A three-state model of the dipole moment μ_z of 2-pyrimidinone, bounded by hand

2-Pyrimidinone, C₄H₄N₂O, is the planar ring NH–C(O)–N–CH–CH–CH, numbered 1 to 6 in that order, with O7 on C2. The ring atoms lie on a circle in the yz plane, with z pointing from its centre to N1 and numbers increasing from +z towards +y, and outside bonds are radial. It has N1–C2 = 1.41, C2–N3 = 1.40, N3–C4 = 1.30, C4–C5 = 1.43, C5–C6 = 1.37, C6–N1 = 1.36, C2–O7 = 1.21, N–H = 1.01 and C–H = 1.09 Å. Take the Coulomb Hamiltonian Ĥ of 8 π electrons (42 more are frozen) in 7 orbitals: π₁² π₂² π₃² π₄² of Hartree–Fock (RHF) in cc-pVDZ, and the 3 virtual π combinations closest to the STO-3G space. A is the dipole moment μ_z, Σqz over all charges q, about the centre of nuclear charge (in D).

Keep only the RHF determinant Φ and the normalized parts π₃² → π₅² of ĤΦ and π₄ → π₆ of AΦ. In that order, rounding defines a finite model. With rows separated by semicolons, the energy above Φ's, in 0.01 Eh, is
H = [0, 7, 0; 7, 80, 0; 0, 0, 40],
and A = 0.403 + 0.1B, with
B = [0, 0, 36; 0, −22, 0; 36, 0, −6].
Enclose ⟨B⟩ in the lowest eigenvector ψ of H, whose eigenvalue is E₀. Bounds are rounded outwards.

The bounds on s² and 2sΔ, and the second proof's energy U, are rounded up before they are used. Widths and the percentage come from the printed numbers.

Without its first row and column, H has Gershgorin discs that start at 80 and 40. By interlacing, its second eigenvalue is at least β = 40. The discs of B give −42 ≤ B ≤ 36. A trial vector with mean energy U and variance σ² is within an angle of ψ whose sine s obeys s² ≤ σ²/(σ² + (β − U)²). If B has mean b and variance Δ² in it, splitting ψ along and across it gives b − 2sΔ − s²(b + 42) ≤ ⟨B⟩ ≤ b + 2sΔ + s²(36 − b).

Φ itself has U = b = 0, σ² = 7² = 49 and Δ² = 36² = 1296. So s² ≤ 49/(49 + 40²) ≈ 0.0298, 2sΔ ≤ 12.5, and ⟨B⟩ lies in [−14, 14].

First-order perturbation theory gives (1, −7/80, 0/40), and 20 times that rounds to v = (20, −2, 0). Then v·v = 404, Hv = (−14, −20, 0) and Bv = (0, 44, 720), so U = −240/404 ≈ −0.59406, σ² = 596/404 − U² ≈ 1.1223, b = −88/404 ≈ −0.218 and Δ² = 520336/404 − b² ≈ 1288. So s² ≤ 1.1223/(1.1223 + 40.594²) ≈ 0.000681, 2sΔ ≤ 1.88, and ⟨B⟩ lies in [−2.2, 1.7].

Correcting each entry but the first by its residual over H_ii − U gives (20, −2 + 21.2/80.6, 0/40.6), and 5 times that rounds to v = (100, −9, 0). Then v·v = 10081, Hv = (−63, −20, 0) and Bv = (0, 198, 3600), so U = −6120/10081 ≈ −0.6070826, σ² = 4369/10081 − U² ≈ 0.064840, b = −1782/10081 ≈ −0.177 and Δ² = 12999204/10081 − b² ≈ 1289. So s² ≤ 0.064840/(0.064840 + 40.607²) ≈ 3.94×10⁻⁵, 2sΔ ≤ 0.451, and ⟨B⟩ lies in [−0.63, 0.28].

Correcting each entry but the first by its residual over H_ii − U gives (100, −9 + 25.5/80.6, 0/40.6), and 5 times that rounds to v = (500, −43, 0). Then v·v = 251849, Hv = (−301, 60, 0) and Bv = (0, 946, 18000), so U = −153080/251849 ≈ −0.60782453, σ² = 94201/251849 − U² ≈ 0.0045870, b = −40678/251849 ≈ −0.162 and Δ² = 324894916/251849 − b² ≈ 1290. So s² ≤ 0.0045870/(0.0045870 + 40.608²) ≈ 2.79×10⁻⁶, 2sΔ ≤ 0.120, and ⟨B⟩ lies in [−0.29, −0.04].

A second proof needs no gap. If H + λB − L is positive, its mean in ψ gives λ⟨B⟩ ≥ L − E₀ ≥ L − U, with U = −0.60782 from the last v. Each L is just under the lowest eigenvalue of H + λB, found numerically, at the best of 12 round λ of each sign. For λ = 0.002 and L = −0.60835 that matrix is [0.60835, 7, 0.072; 7, 80.56435, 0; 0.072, 0, 40.59635]. Eliminating from the last row up, exactly but shown rounded, leaves [0.608222, 7; 7, 80.56435], and finally 0.608222 − 7²/80.56435 ≈ 1×10⁻⁵. All pivots are positive, so ⟨B⟩ ≥ (−0.60835 + 0.60782)/0.002 = −0.265.

For λ = −0.002 and L = −0.60769 that matrix is [0.60769, 7, −0.072; 7, 80.65169, 0; −0.072, 0, 40.61969]. Eliminating from the last row up, exactly but shown rounded, leaves [0.607562, 7; 7, 80.65169], and finally 0.607562 − 7²/80.65169 ≈ 1×10⁻⁵. All pivots are positive, so ⟨B⟩ ≤ (−0.60769 + 0.60782)/(−0.002) = −0.065.

The second proof's interval is 1.2 times narrower than the first proof's best. Together they put ⟨B⟩ in [−0.265, −0.065], and this model's ⟨A⟩ in [0.3765, 0.3965] D. Diagonalization (uncertified) gives E₀ = −0.60788, a second eigenvalue of 40.0 against β = 40, and ⟨B⟩ = −0.165, of whose size the width is 121%. With all ¹A′ states of these orbitals, ⟨A⟩ would be 0.51; the bounds cover neither the truncation nor the rounding.